Weighted cluster bounds for the ionic Hubbard model on a chain with triangles, pentagons and four sites per cell at n = 1/2

Spin-½ electrons move on an infinite one-dimensional lattice with sites A, B, C and D in each cell. Each cell's bonds, with the far end's cell offset in brackets, are of five types:
  α: A–B, B–A(1)
  β: A–D, C–A(1)
  γ: B–C, B–D
  δ: C–D
  ζ: D–C(1)
Each site has four bonds.

  H = −Σ_bonds t T_ij + Σ_sites [U d_i + ε n_i],

with T_ij = Σ_σ (c†_iσ c_jσ + h.c.), n_i = n_i↑ + n_i↓ and d_i = n_i↑ n_i↓. Here t = 1 and U = 10; ε = 0.5 on A; ε = −0.5 on B, C and D. There are n = 1/2 electrons per site, or 2 per cell, and e is the ground-state energy per site. How well do clusters of 2 to 7 sites, and stars, bound e from below?

Bounds are rounded outwards (lower ones down, upper ones up), and levels are rounded down unless marked “about”. Unless stated otherwise, gaps and percentages come from the printed numbers.

Single bonds. Sharing each site's terms equally among its bonds writes H − μ Σ n_i, with μ = −1, as a sum of two-site operators h.
  α, 2 per cell (1 = A, 2 = B): h = −T_12 + 2.5(d_1 + d_2) + 0.375 n_1 + 0.125 n_2. With N = 0 to 4 electrons the lowest levels are 0, 0.25 − 0.125√65 ≥ −0.7578, −0.6126, 3.25 − 0.125√65 ≥ 2.2422 and 6.
  β, 2 per cell (1 = A, 2 = D): the same h as α.
  γ, 2 per cell (1 = B, 2 = C): h = −T_12 + 2.5(d_1 + d_2) + 0.125(n_1 + n_2). The levels are 0, −0.875, 1.5 − 0.25√89 ≥ −0.8585, 1.875 and 5.5.
  δ, 1 per cell (1 = C, 2 = D): the same h as γ.
  ζ, 1 per cell (1 = D, 2 = C): the same h as γ.
A cell has ⟨Σ n_i⟩ = 2, so e ≥ [2 × (−0.7578) + 2 × (−0.7578) + 2 × (−0.875) − 0.875 − 0.875 − 1 × 2]/4 = −2.1328.

Stars. Give each site its own terms, with μ = −0.5, and half of each of its bonds. Its neighbours then enter through a single orbital 2, with hopping ½√(Σt²).
  A: Σt² = 4 × 1², so h = −T_12 + 10 d_1 + n_1, with lowest levels 0, 0.5 − 0.5√5 ≥ −0.6181, −1.0529, 6.5 − 2.5√5 ≥ 0.9098 and 12 for N = 0 to 4.
  B: Σt² = 4 × 1², so h = −T_12 + 10 d_1, with lowest levels 0, −1, −1.5039, 5 − √26 ≥ −0.0991 and 10 for N = 0 to 4.
  C and D: Σt² = 4 × 1², so h = −T_12 + 10 d_1, with lowest levels 0, −1, −1.5039, 5 − √26 ≥ −0.0991 and 10 for N = 0 to 4.
So e ≥ [−1.0529 − 1.5039 + 2 × (−1.5039) − 0.5 × 2]/4 ≥ −1.6412.

Upper bounds come from trial states. Uncorrelated sites, filled at random so as to minimize just the on-site terms, have energy −0.25. A Hartree–Fock state (local spins up to 0.34, hardly any net spin, densities that differ by up to 0.25 on equivalent sites) gives e ≤ −1.0633. Matrix-product states of bond dimension 16, 40 and 100 give e ≤ −1.2877, −1.2896 and −1.2897. A gap is the distance from a lower bound to −1.2897, relative to the energy −0.25 + 1.2897 = 1.0397 gained over the uncorrelated sites.

Anderson's clusters. Averaging a ground state over the lattice's symmetries keeps its energy and gives equivalent terms equal means. The equivalent sites are C ~ D. So if a cluster operator h has the same total coefficient, for each type of term, as one cell of H − μ Σ n_i, then 4e − 2μ = ⟨h⟩, which is at least the lowest level λ of h over all sectors of particle number and Sᶻ. Each bound has its own best μ, and a cluster's means refer to a mixture of the lowest states of h with the right density. Several clusters (I, II, …) may share h, and then their λ add. In equal sharing, each of them counts once for every symmetric copy that it has per cell. The table gives the lower bound on e when each total is shared equally, and when the shares are optimized. Sites are named by position, so B1 is site B of cell 1.
row | sites | shape | bonds | largest sector | equal weights | optimized | gap | seconds
(a) | A0 B0 D0; C0 D0 C1 | triangle; path | 1α 1β 1γ; 1δ 1ζ | 9 | −1.9748 | −1.8083 | 50% | 0.2
(b) | A0 B0 C0 D0; B0 C0 D0 C1 | two triangles; triangle, one dangling site | 1α 1β 2γ 1δ; 2γ 1δ 1ζ | 36 | −1.8776 | −1.7832 | 47% | 0.4
(c) | B0 C0 D0 A1 C1 | two triangles, one dangling site | 1α 1β 2γ 1δ 1ζ | 100 | −1.7112 | −1.6657 | 36% | 0.1
(d) | A0 B0 C0 D0 C1 | two triangles, one dangling site | 1α 1β 2γ 1δ 1ζ | 100 | −1.6880 | −1.6372 | 33% | 0.1
(e) | B0 C0 D0 A1 B1 C1 | two triangles, two 5-rings | 2α 1β 3γ 1δ 1ζ | 400 | −1.5264 | −1.4613 | 17% | 0.4
(f) | A0 B0 C0 D0 A1 C1 | three triangles, one dangling site | 2α 2β 2γ 1δ 1ζ | 400 | −1.5455 | −1.5073 | 21% | 0.4
(g) | B0 C0 D0 A1 B1 C1 D1 | four triangles, four 5-rings | 2α 2β 4γ 2δ 1ζ | 1225 | −1.3786 | −1.3512 | 5.9% | 0.9
(h) | D0 A1 B1 C1 D1 A2 C2 | three triangles, two dangling sites | 2α 2β 2γ 1δ 2ζ | 1225 | −1.5291 | −1.4881 | 19% | 1
With equal weights (h) loses to some smaller cluster.

Number the sites as listed, from 1. Row (a) has bonds α 12, β 13, γ 23 in I and δ 12, ζ 23 in II. Its optimized weights, at μ = −2.24, round to
  h on I = −2 T_12 − 2 T_13 − 2 T_23 + 10 d_1 + 10 d_2 + 9.89 d_3 + 2.74 n_1 + 1.74 n_2 + 1.54 n_3.
  h on II = −T_12 − T_23 + 2.3 d_1 + 5.52 d_2 + 2.29 d_3 + 0.51 n_1 + 0.92 n_2 + 0.51 n_3.
With 0, 1, 2, … electrons the lowest levels are about 0.00, −2.037, −2.041, 3.79, 13.94, 27.52, 41.93 on I; 0.00, −0.714, −0.715, 0.47, 3.01, 7.06, 13.99 on II. The proved minima give e ≥ [−2.0414 − 0.7147 − 2.24 × 2]/4 ≥ −1.8091. A separate certificate, not shown, has less rounded coefficients, and its own minima over all particle numbers give −1.8083.

Row (d) has bonds α 12, β 14, γ 23 24, δ 34, ζ 45. Its optimized weights, at μ = −0.68, round to
  h = −2 T_12 − 2 T_14 − 0.71 T_23 − 1.29 T_24 − T_34 − T_45 + 10 d_1 + 10 d_2 + 3.96 d_3 + 15.19 d_4 + 0.85 d_5 + 1.18 n_1 + 0.18 n_2 − 0.42 n_3 + 0.7 n_4 + 0.08 n_5.
The levels are about 0.00, −3.29, −5.190, −5.187, −4.72, −3.76, −0.49, 4.00, 14.03, 26.65, 43.44. The proved minimum gives e ≥ [−5.1900 − 0.68 × 2]/4 = −1.6375. A separate certificate with less rounded coefficients gives −1.6372.

Row (e) has bonds α 14 45, β 24, γ 12 13 56, δ 23, ζ 36. Its optimized weights, at μ = −0.7, round to
  h = −0.64 T_14 − 1.36 T_45 − 2 T_24 − 0.53 T_12 − 0.93 T_13 − 0.54 T_56 − T_23 − T_36 + 10 d_4 + 6.55 d_1 + 3.45 d_5 + 10.16 d_2 + 7.37 d_3 + 2.47 d_6 + 1.2 n_4 − 0.06 n_1 + 0.26 n_5 + 0.33 n_2 − 0.06 n_3 + 0.13 n_6.
The levels are about 0.00, −2.56, −4.36, −4.446, −4.445, −3.55, −1.91, 1.17, 5.58, 12.06, 19.92, 30.53, 43.60. The proved minimum gives e ≥ [−4.4457 − 0.7 × 2]/4 ≥ −1.4615. A separate certificate with less rounded coefficients gives −1.4613.

Row (g) has bonds α 14 45, β 24 47, γ 12 13 56 57, δ 23 67, ζ 36. In its certificate, at μ = −0.75, h is the sum over rows of the coefficient times the average of the operators.
operators | equal share | mean at equal shares (uncertified) | optimized coefficient, rounded
T_ij on γ bonds, total −2:
  T_12, T_57 | 1/2 | 0.93 | −0.57
  T_13, T_56 | 1/2 | 0.56 | −1.43
d_i on C and D, total 20:
  d_2, d_7 | 1/2 | 0.01 | 9.21
  d_3, d_6 | 1/2 | 0.01 | 10.79
n_i on C and D, total 0.5:
  n_2, n_7 | 1/2 | 0.53 | 0.38
  n_3, n_6 | 1/2 | 0.54 | 0.12
The terms that leave no choice add −2(T_14 + T_45)/2 − 2(T_24 + T_47)/2 − (T_23 + T_67)/2 − T_36 + 10 d_4 + 10(d_1 + d_5)/2 + 1.25 n_4 + 0.25(n_1 + n_5)/2.
The levels are about 0.00, −2.03, −3.66, −3.906, −3.904, −3.64, −2.58, −0.53, 3.30, 8.15, 13.05, 18.76, 25.35, 32.18, 44.00. The proved minimum gives e ≥ [−3.9058 − 0.75 × 2]/4 ≥ −1.3515. A separate certificate with less rounded coefficients gives −1.3512. Equal weights let ⟨T_12⟩ exceed ⟨T_13⟩ by 0.37, and the optimum brings both to about 0.89.

Reweighting (g) gains 0.0274, or 31% of its gap at equal weights. By the unrounded bounds of separate runs, reweighting only T_ij gives 97% of that gain, only d_i gives 2% and only n_i gives under 1%. Reweighting all but T_ij gives 3%, all but d_i gives 99% and all but n_i gives 97%.

The gap 0.0615 of (g) splits among the terms of H by the difference of their uncertified means:
term | coefficient per site | mean in the bound | in the best trial state | part of the gap
T_ij on α bonds | −0.5 | 0.55733 | 0.51434 | 0.021
T_ij on β bonds | −0.5 | 0.55695 | 0.50256 | 0.027
T_ij on γ bonds | −0.5 | 0.89317 | 0.92990 | −0.018
T_ij on δ bonds | −0.25 | 0.82151 | 0.90230 | −0.020
T_ij on ζ bonds | −0.25 | 0.37896 | 0.14267 | 0.059
d_i on A | 2.5 | 0.00552 | 0.00415 | −0.003
d_i on B | 2.5 | 0.01616 | 0.01860 | 0.006
d_i on C and D | 5 | 0.01186 | 0.01222 | 0.002
n_i on A | 0.125 | 0.35695 | 0.30767 | −0.006
n_i on B | −0.125 | 0.56742 | 0.59273 | −0.003
n_i on C and D | −0.25 | 0.53782 | 0.54980 | −0.003

Result: −1.3512 ≤ e ≤ −1.2897, a gap of 5.9%. The lower bound comes from the separate certificate for row (g). The best mean-field energy found, −1.0633, is too high by 0.2264 to 0.2879.